Lowest level of a dodecomino with repulsive and attractive walls

A B C D ·
· E F G H
I J K L ·

In the union of these 12 unit squares, a particle has the energy ∫|∇ψ|² + ∮αψ², so that ∂ψ/∂n + αψ = 0 on the boundary. Here α = −1 along the left of E, the right of L and the right of H; and α = 1 on every other wall. Bound the lowest eigenvalue λ, in the continuum, and decide its sign. Where is the coarse lower bound's slack?

Bounds are rounded outwards (lower ones down, upper ones up). Gaps come from the printed numbers.

A constant ψ gives λ ≤ (1×15 − 1×3)/12 = 1. Along a straight run of squares, the energy per unit probability is at least the lowest level of an interval with the same length and end coefficients.

direction | runs | length | α at the ends | level ≥
along x | ABCD | 4 | 1, 1 | 0.289
along x | EFGH | 4 | −1, −1 | −1.067
along x | IJKL | 4 | −1, 1 | −1
along y | A, H, I | 1 | 1, 1 | 1.707
along y | BEJ, CFK, DGL | 3 | 1, 1 | 0.434

No square's two runs are cheaper than E's, so slicing gives λ ≥ −0.633.

From above, try a piecewise bilinear ψ with these corner values:

 2  4  6  6  3  ·
 1  8 10 11 10 20
 1  8 10 13 16 18
 2  4  6  8 17  ·

Summed over A to L, ∫|∇ψ|² = (160 + 120 + 124 + 244 + 24 + 34 + 118 + 304 + 160 + 120 + 160 + 276)/6 = 922/3 and ∫ψ² = (580 + 1824 + 2512 + 2146 + 2928 + 4372 + 5680 + 9352 + 580 + 1824 + 3160 + 6690)/36 = 10412/9. The integral of ψ² is 2093/3 where α = −1 and 961 where α = 1. So λ ≤ 1284/2603 ≤ 0.4933.

Hersch's method gives each shared edge its own number p, and adds p∫ψ² over that edge to the energy on one side and −p∫ψ² on the other, which changes nothing in total. Each square then separates into intervals with these Robin coefficients at their ends (α at walls), and λ is at least the lowest square's level. The table gives each interval's two coefficients and its ground state, with rounded constants and coordinates measured within the square, and adds up the exact levels, each rounded down.

square | x ends: ground state | y ends: ground state | level ≥
A | (1, −1.22): cosh(1.24x + 1.1) | (1, 1): cos(1.31y − 0.65) | −1.543 + 1.707 = 0.164
B | (1.22, 0.16): cos(1.03x − 0.87) | (−0.96, 1): sinh(0.953(1−y) + 1.9) | 1.053 − 0.909 = 0.144
C | (−0.16, 0.13): cosh(0.227(1−x) + 0.65) | (−0.38, 1): sin(0.445(1−y) + 0.42) | −0.052 + 0.198 = 0.146
D | (−0.13, 1): cos(0.754x + 0.17) | (−0.73, 1): sinh(0.650(1−y) + 0.78) | 0.568 − 0.423 = 0.145
E | (−1, 0): cosh(1.20(1−x)) | (0.88, 0.96): cos(1.26y − 0.61) | −1.440 + 1.588 = 0.148
F | (0, −0.23): cosh(0.499x) | (0.06, 0.38): cos(0.634y − 0.094) | −0.249 + 0.402 = 0.153
G | (0.23, 0.19): cos(0.637x − 0.35) | (−0.58, 0.73): sinh(0.510(1−y) + 0.87) | 0.405 − 0.261 = 0.144
H | (−0.19, −1): cosh(1.25x − 0.15) | (1, 1): cos(1.31y − 0.65) | −1.565 + 1.707 = 0.142
I | (1, −1.22): cosh(1.24x + 1.1) | (1, 1): cos(1.31y − 0.65) | −1.543 + 1.707 = 0.164
J | (1.22, 0.02): cos(0.937x − 0.92) | (1, −0.88): sinh(0.856y + 1.3) | 0.878 − 0.733 = 0.145
K | (−0.02, −0.43): cosh(0.719x − 0.028) | (1, −0.06): cos(0.814y − 0.89) | −0.517 + 0.662 = 0.145
L | (0.43, −1): cosh(1.10x + 0.41) | (1, 0.58): cos(1.17y − 0.71) | −1.214 + 1.365 = 0.151

Hence λ ≥ 0.142, set by H. Subdividing tightens this. Each row below uses the optimal p on its grid for the lower bound, and Rayleigh–Ritz with piecewise biquadratic functions for the upper one. The best trial state's kinetic energy is 0.617. Graded parts grow as 1:3:5:… from both ends.

parts per side | numbers p | functions | lower | upper | gap/kinetic energy | time
1 | 15 | 67 | 0.148 | 0.265 | 19% | 7 ms
2 equal | 78 | 229 | 0.198 | 0.251 | 8.6% | 20 ms
4 graded | 348 | 841 | 0.228 | 0.242 | 2.3% | 40 ms
8 graded | 1464 | 3217 | 0.2368 | 0.2405 | 0.60% | 0.1 s
16 graded | 6000 | 12577 | 0.23925 | 0.24019 | 0.15% | 0.7 s

The attraction is too weak to pull λ below zero, which the printed certificate is the first to prove.

With undivided squares, the best p makes all 12 levels equal, and their Lagrange multipliers act as probabilities. On the best trial state the 12 inequalities have a total slack of 0.24019 − 0.148 ≈ 0.092. The shares, uncertified, are:

square | multiplier | trial probability | slack
H | 16.2% | 23.4% | 14.5%
L | 22.5% | 21.3% | 15.4%
G | 11.9% | 13.1% | 16.0%
E | 13.9% | 9.2% | 22.1%
F | 9.2% | 8.8% | 0.8%
K | 7.6% | 7.3% | 2.0%
C | 4.6% | 4.1% | 1.7%
J | 5.0% | 4.0% | 7.7%
D | 2.9% | 3.7% | 4.1%
B | 4.4% | 3.4% | 5.9%
I | 0.9% | 0.9% | 4.9%
A | 0.9% | 0.8% | 4.9%